Barta and Temple with polynomials for a linear-plus-quadratic potential in a ball

(a) A particle in the unit ball, with ψ = 0 on the boundary, has H = −∇² + V with V = 8r − 2r² (ħ²/2m = 1). E₀ is its lowest energy. Enclose E₀.
(b) As in (a), with V = 20r − 2r².

Bounds are rounded outwards (lower ones down, upper ones up), the second level without V is rounded down, and energy variances are rounded up. Gaps and percentages come from the rounded numbers as printed.

(a) The ground state has no node, so work among radial states. Here ∇²ψ = ψ″ + 2ψ′/r, with weight r².

If ψ > 0 inside, Barta's inequality gives E₀ ≥ inf U, where U = Hψ/ψ.

For ψ = (1 − r)(1 − r/2) = 1 − 3r/2 + r²/2, Hψ = 3/r − 3 + 8r − 14r² + 7r³ − r⁴, and
  r(2 − r)(U − 78/7) = 6 − 156r/7 + 190r²/7 − 12r³ + 2r⁴ = (r − 2/3)²[2(r − 7/3)² + 158/63] + (26/63)(r − 1/3)² ≥ 0
so E₀ ≥ 78/7 > 11.1428.

For ψ = (1 − r)(1 + r/4 − r²/2) = 1 − 3r/4 − 3r²/4 + r³/2, Hψ = 3/(2r) + 9/2 + 2r − 8r² − 9r³/2 + 11r⁴/2 − r⁵, and
  r(4 + r − 2r²)(U − 62/5) = 6 − 128r/5 + 98r²/5 + 124r³/5 − 18r⁴ + 4r⁵ = (r − 2/5)²[4r(r − 37/20)² + (1778/125 − 137r/100)] + (88/5)(r − 23/50)² ≥ 0
so E₀ ≥ 62/5 = 12.4.

Without V the second level of this sector is 4π² > 39. As
  V = 8r − 2r² = r(8 − 2r) ≥ 0
H's second level is E₁ ≥ 39 = ρ. If E₁ ≥ ρ, then (H − E₀)(H − ρ) ≥ 0, so a state of mean energy η < ρ and variance σ² gives Temple's bounds η − σ²/(ρ − η) ≤ E₀ ≤ η.

For ψ = 1 − 2r² + r³, (H − 13)ψ = −1 − 4r + 24r² − 29r³ + 12r⁴ − 2r⁵. Averaging over the normalized measure, ⟨rⁿ⟩ = 3/(n + 3). Then
  ‖ψ‖² = ⟨1 − 4r² + 2r³ + 4r⁴ − 4r⁵ + r⁶⟩ = 1 − 12/5 + 1 + 12/7 − 3/2 + 1/3 = 31/210
  (ψ, (H − 13)ψ) = ⟨−1 − 4r + 26r² − 22r³ − 40r⁴ + 80r⁵ − 53r⁶ + 16r⁷ − 2r⁸⟩ = −1 − 3 + 78/5 − 11 − 120/7 + 30 − 53/3 + 24/5 − 6/11 = 52/1155
  ‖(H − 13)ψ‖² = ⟨1 + 8r − 32r² − 134r³ + 784r⁴ − 1484r⁵ + 1433r⁶ − 792r⁷ + 260r⁸ − 48r⁹ + 4r¹⁰⟩ = 1 + 6 − 96/5 − 67 + 336 − 1113/2 + 1433/3 − 1188/5 + 780/11 − 12 + 12/13 = 853/4290
so η = 13 + (52/1155)/(31/210) = 4537/341 and σ² = (853/4290)/(31/210) − (104/341)² < 1.26. Thus E₀ ≥ 4537/341 − 1.26/(39 − 4537/341) > 13.2559.

So 13.2559 ≤ E₀ ≤ 13.3050, a gap of 0.50% of the kinetic energy (9.91). Numerically (uncertified) E₀ ≈ 13.26452. On the same scale the lower bounds 11.1428, 12.4000 and 13.2559 miss it by 21%, 8.7% and 0.087%, and the upper by 0.41%.

(b) For ψ = (1 − r)(1 − r/2) = 1 − 3r/2 + r²/2, Hψ = 3/r − 3 + 20r − 32r² + 13r³ − r⁴, and
  r(2 − r)(U − 426/25) = 6 − 852r/25 + 1426r²/25 − 24r³ + 2r⁴ = (r − 2/5)²[(1 − r)(102/5 − 2r) + 802/75] + (578/75)(r − 31/85)² ≥ 0
so E₀ ≥ 426/25 = 17.04.

As
  V = 20r − 2r² = r(20 − 2r) ≥ 0
H's second level is E₁ ≥ 39 = ρ.

For ψ = 1 − r/4 − 7r²/4 + r³, (H − 19)ψ = 1/(2r) − 17/2 + 51r/4 + 105r²/4 − 107r³/2 + 47r⁴/2 − 2r⁵. Averaging over the normalized measure, ⟨rⁿ⟩ = 3/(n + 3). Then
  ‖ψ‖² = ⟨1 − r/2 − 55r²/16 + 23r³/8 + 41r⁴/16 − 7r⁵/2 + r⁶⟩ = 1 − 3/8 − 33/16 + 23/16 + 123/112 − 21/16 + 1/3 = 5/42
  (ψ, (H − 19)ψ) = ⟨1/(2r) − 69/8 + 14r + 615r²/16 − 727r³/8 + 59r⁴/16 + 112r⁵ − 753r⁶/8 + 27r⁷ − 2r⁸⟩ = 3/4 − 69/8 + 21/2 + 369/16 − 727/16 + 177/112 + 42 − 251/8 + 81/10 − 6/11 = 61/6160
  ‖(H − 19)ψ‖² = ⟨1/(4r²) − 17/(2r) + 85 − 381r/2 − 5395r²/16 + 12819r³/8 − 17227r⁴/16 − 4351r⁵/2 + 4045r⁶ − 5239r⁷/2 + 3065r⁸/4 − 94r⁹ + 4r¹⁰⟩ = 3/4 − 51/4 + 85 − 1143/8 − 3237/16 + 12819/16 − 7383/16 − 13053/16 + 4045/3 − 15717/20 + 9195/44 − 47/2 + 12/13 = 5437/8580
so η = 19 + (61/6160)/(5/42) = 41983/2200 and σ² = (5437/8580)/(5/42) − (183/2200)² < 5.32. Thus E₀ ≥ 41983/2200 − 5.32/(39 − 41983/2200) > 18.816.

So 18.816 ≤ E₀ ≤ 19.084, a gap of 2.6% of the kinetic energy (10.2). Numerically (uncertified) E₀ ≈ 18.9493. On the same scale the lower bounds 17.040 and 18.816 miss it by 19% and 1.3%, and the upper by 1.3%.